Building a superpotential for the Yukawa (Debye–Hückel) potential in two dimensions, one function at a time

In the continuum in two dimensions, H = −½∇² + V(r) in atomic units, with V(r) = −e^(−0.01r)/r. Bound the lowest level E with m = 0 and with |m| = 1 by factorizing H. Errors are relative to the binding energy.

Bounds are rounded outwards (lower ones down, upper ones up). Errors come from the printed numbers, unless stated otherwise; those marked "under" are worst cases, rounded up.

For m = 0 and any φ(r), let A = d/dr − 1/(2r) + φ. On reduced radial functions H = ½A†A + L, where L = V + ½(φ′ + φ/r − φ²), so E ≥ inf L (Barta), as A†A ≥ 0. If the solution of Au = 0 has a finite norm and energy, it gives the upper bound ⟨L⟩. Maximizing inf L is a convex problem. Of 27 candidate terms, each step adds the one that does best and can be rounded and proved in interval arithmetic, with near ties going to the shorter formula. A few of the others, picked by rank, are compared with it, using unrounded and uncertified optima. The tables give each step's bounds, L at a few radii, and the time to round and prove the lower bound. Errors are measured from the middle of the node count's interval.

1. Alone, a constant leaves an error of 0.50%. Using 1/(2 + r) instead would make it 45 times as large, and using e^(−0.5r) instead would make it 50 times as large. With φ = 2, L = 1/r − 2 − e^(−0.01r)/r ≥ −2, tightest at r = ∞. Here u = √r exp(−2r).
2. Adding 1/(2 + r) removes 89% of the error. That gain would be 99% as large with e^(−0.5r), under 1% with 1/r and under 1% with r e^(−4r²). With φ = 1.9955 + 0.01/(2 + r), L = 0.99775/r − 1.991010125 − e^(−0.01r)/r + 0.005/(r(2 + r)) − 0.019955/(2 + r) − 0.00505/(2 + r)² ≥ −1.9911, tightest at r ≈ 0.21 and ∞. Here u = √r (2 + r)^(−0.01) exp(−1.9955r).
3. Adding r e^(−0.5r) removes 96% of the error. That gain would be 96% as large with r/(4 + r²), 74% with r/√(0.25 + r²) and under 1% with 1/√r. With φ = 1.995 + 0.01/(2 + r) + 0.00244r e^(−0.5r), L = 0.9975/r − 1.9900125 − e^(−0.01r)/r + 0.005/(r(2 + r)) − 0.01995/(2 + r) + 0.00244e^(−0.5r) − 0.0054778r e^(−0.5r) − 0.00505/(2 + r)² − 0.0000244r e^(−0.5r)/(2 + r) − 0.0000029768r²e^(−r) ≥ −1.990064, tightest at r ≈ 0 and 0.44.

A validated node count gives −1.99002494 < E < −1.99002493.
step | lower | error | upper | error | L(0.03) | L(0.17) | L(0.42) | L(0.84) | L(2) | time
1 | −2 | 0.50% | −1.990024937 | under 4×10⁻⁷% | −1.9900 | −1.9900 | −1.9900 | −1.9900 | −1.9901 | 4 ms
2 | −1.9911 | 0.054% | −1.99002472 | 0.000011% | −1.9850 | −1.9910 | −1.9906 | −1.9893 | −1.9869 | 40 ms
3 | −1.990064 | 0.0020% | −1.990024931 | under 5×10⁻⁷% | −1.990057 | −1.990055 | −1.990063 | −1.990011 | −1.989179 | 90 ms

Refitting without one term multiplies the final unrounded error by 430 (a constant), 260 (1/(2 + r)) and 26 (r e^(−0.5r)).

For |m| = 1, L = V + ½(φ′ + 3φ/r − φ²).

1. Alone, a constant leaves an error of 4.7%. Using 1/(10 + r) instead would make it 2.8 times as large, and using e^(−0.1r) instead would make it 3.4 times as large. With φ = 2/3, L = 1/r − 2/9 − e^(−0.01r)/r ≥ −0.2223, tightest at r = ∞. Here u = r^(3/2) exp(−2r/3).
2. Adding 1/(10 + r) removes 94% of the error. That gain would be 99% as large with e^(−0.1r). With φ = 0.6525 + 0.17/(10 + r), L = 0.97875/r − 0.212878125 − e^(−0.01r)/r + 0.255/(r(10 + r)) − 0.110925/(10 + r) − 0.09945/(10 + r)² ≥ −0.21292, tightest at r ≈ 2.1 and ∞. Here u = r^(3/2) (10 + r)^(−0.17) exp(−0.6525r).
3. Adding r/(100 + r²) removes 96% of the error. That gain would be 99% as large with r e^(−0.1r). With φ = 0.6517 + 0.153/(10 + r) + 0.1085r/(100 + r²), L = 0.97755/r − 0.212356445 − e^(−0.01r)/r + 0.2295/(r(10 + r)) − 0.0997101/(10 + r) + 0.217/(100 + r²) − 0.07070945r/(100 + r²) − 0.0882045/(10 + r)² − 0.0166005r/((10 + r)(100 + r²)) − 0.114386125r²/(100 + r²)² ≥ −0.212392, tightest at r ≈ 1.5 and 4.8.

A validated node count gives −0.212370399 < E < −0.212370397.
step | lower | error | upper | error | L(0.5) | L(1.5) | L(2.8) | L(4.5) | L(8) | time
1 | −0.2223 | 4.7% | −0.212370368 | 0.000014% | −0.2122 | −0.2123 | −0.2124 | −0.2124 | −0.2126 | 8 ms
2 | −0.21292 | 0.26% | −0.2123692 | 0.00056% | −0.20830 | −0.21273 | −0.21276 | −0.21204 | −0.21062 | 40 ms
3 | −0.212392 | 0.010% | −0.2123703922 | under 4×10⁻⁶% | −0.212062 | −0.212392 | −0.212372 | −0.212390 | −0.212213 | 0.1 s

These factorizations alone put the excitation energy between 1.777632 and 1.777694.